Local-energy lower bounds in the M = 0⁺ sector of charges −1, −1, +2 with masses 6, 1, 2 in a plane

Particles 1, 2 and 3 have charges −1, −1, +2 and masses 6, 1, 2, and move in a continuous plane, with 1/r potentials. With ħ = 1,
H = p₁²/12 + p₂²/2 + p₃²/4 − 2/r₁ − 2/r₂ + 1/r₁₂,
where r₁ and r₂ are measured from particle 3 and p₃ = −p₁ − p₂.
The M = 0⁺ sector has angular momentum 0 and even parity under reflection. Its continuum starts at E∞ = −12, the 1s energy of the pair (1, 3), whose reduced mass is 1.5. Bound the bottom E₁ of its spectrum from below without knowing any higher level, with gaps relative to the binding energy B = E∞ − E₁.

Bounds and the final range are rounded outwards (lower ends down, upper ends up). Gaps come from the printed numbers.

Barta's inequality. Take φ = exp(−S), which needn't be normalizable. Writing ψ = φf gives ⟨H⟩ = ∫ |φ|² Σᵢ|∇ᵢf|²/(2mᵢ) + ⟨Hφ/φ⟩, so E₁ is at least the infimum of the local energy Hφ/φ = V + Σᵢ(ΔᵢS − |∇ᵢS|²)/(2mᵢ). The poles of the potential V cancel if S's slope in each distance is exactly that pair's reduced mass times its attraction, divided by ½ (in a plane), here 1.5 × 2/0.5, (2/3) × 2/0.5 and −(6/7) × 1/0.5. That gives S₀ = 6r₁ + (8/3)r₂ − (12/7)r₁₂ and, with θᵢ the angle at particle i,
Hφ/φ = −400/21 + (12/7) cos θ₁ + (32/7) cos θ₂ − 8 cos θ₃.
This is least on a straight line, since a stationary triangle would need all three cosines' coefficients to share a strict sign. With particle 1, 2 or 3 in the middle it is −508/21, −628/21 or −100/21, so E₁ ≥ −628/21. Dropping the repulsion and p₃² gives −56, which is worse. From above, 140 Hylleraas terms give E₁ ≤ −13.965, which sets the scale B ≈ 1.965.

Cubic corrections. Take S = S₀ + P/(ℓ² + r₁² + r₂²) with ℓ = 0.6, where the cubic P leaves those slopes unchanged wherever two particles meet. Hφ/φ is concave in P, so the best P solves a convex problem. Its terms were dropped one at a time, always the one least missed on a sample of triangles. The table admits them in the reverse order, and gives the best bound so far:
term added | E₁ ≥ | gap/B
r₁₂² | −628/21 | 8.1
r₁(r₂² − r₁₂²) | −24.3 | 5.3
r₂³ | −22.09 | 4.1
r₂(r₁² − r₁₂²) | −21.59 | 3.9
r₁³ | −21.39 | 3.8
r₁₂³ | −20.78 | 3.5
[r₁r₂(r₁ + r₂ − r₁₂) + r₁₂(r₁² + r₂²)/2] | −19.7 | 2.9
r₁² | −19.51 | 2.8
r₁₂(r₁² − r₂²) | −19.5 | 2.8
r₂² | −19.35 | 2.7
With all the terms, ℓ = 0.05 gives −24.4, ℓ = 0.1 gives −22.69 and ℓ = 0.3 gives −20.09.

Certificates. Clearing denominators turns Hφ/φ − E into a polynomial of degree 11, and its Bernstein coefficients are checked to be nonnegative on boxes of size and shape that cover all triangles, however large. With P's coefficients rounded, which can cost a little,
P = 0.97r₁₂² − 1.8r₁(r₂² − r₁₂²) proves E₁ ≥ −24.3;
P = 1.4r₁₂² − 0.91r₂³ − 0.73r₁(r₂² − r₁₂²) proves E₁ ≥ −22.18;
P = 0.481r₁² + 1.68r₁₂² − 3.44r₁³ − 2.02r₂³ − 1.75r₁₂³ − 2.15r₁(r₂² − r₁₂²) − 2.37r₂(r₁² − r₁₂²) + 2.61[r₁r₂(r₁ + r₂ − r₁₂) + r₁₂(r₁² + r₂²)/2] proves E₁ ≥ −19.52. On a few triangles, the local energy of S₀ compares as follows with that for the last P, whose three parts use the unrounded slopes:
r₁, r₂, r₁₂ | Hφ/φ for S₀ | S's three slopes | V | terms linear in S | quadratic term | Hφ/φ
0.2, 0.4, 0.2 | −24.2 | 5.77, 1.44, 0.188 | −10.00 | 13.37 | −16.94 | −13.57
0.2, 0.4, 0.6 | −4.8 | 5.82, 1.55, 1.56 | −13.3 | 9.0 | −13.9 | −18.2
0.2, 1, 1.2 | −4.8 | 6.15, 0.150, 1.16 | −11.2 | 9.6 | −14.3 | −15.9
0.4, 0.2, 0.2 | −29.9 | 4.25, 2.45, 0.157 | −10.00 | 14.53 | −15.48 | −10.95
0.4, 0.6, 0.8 | −11.9 | 4.74, 0.834, 1.73 | −7.0833 | 1.1182 | −11.4624 | −17.4275
0.4, 2, 2 | −15.2 | 6.02, 0.185, 0.821 | −5.5 | 4.7 | −12.8 | −13.6
0.6, 0.8, 1 | −14.4 | 4.10, 0.764, 1.62 | −4.8 | 0.2 | −9.2 | −13.8
1, 0.4, 0.8 | −24.1 | 2.08, 2.73, 1.41 | −5.75 | 6.62 | −9.30 | −8.43

What holds the cubic bound down at ℓ = 0.6. The dual optimum (uncertified) is a distribution over the triangles where Hφ/φ is least. Each row merges nearby triangles and shows the heaviest:
weight | r₁, r₂, r₁₂
37% | 0.268, 0.423, 0.622
23% | 0.121, 0.121, ≈ 0 (flat)
19% | ≈ 0, 0.324, 0.324 (flat)
12% | infinitely large, as 1.00 : 1.00 : ≈ 0 (flat)
5% | 0.235, ≈ 0, 0.235 (flat)
3% | infinitely large, as 1.00 : ≈ 0 : 1.00 (flat)
1% | all others

Higher degrees. Take S = S₀ + P/(ℓ² + r₁² + r₂²)ⁿ, with P of degree 2n + 1 and ℓ from a coarse scan:
n | coefficients | ℓ | E₁ ≥ | gap/B | seconds
1 | 10 | 0.6 | −19.35 | 2.7 | 1
2 | 40 | 0.3 | −14.768 | 0.41 | 8
3 | 98 | 0.2 | −14.135 | 0.087 | 50
So −14.135 ≤ E₁ ≤ −13.965. The binding energy lies between 1.965 and 2.135.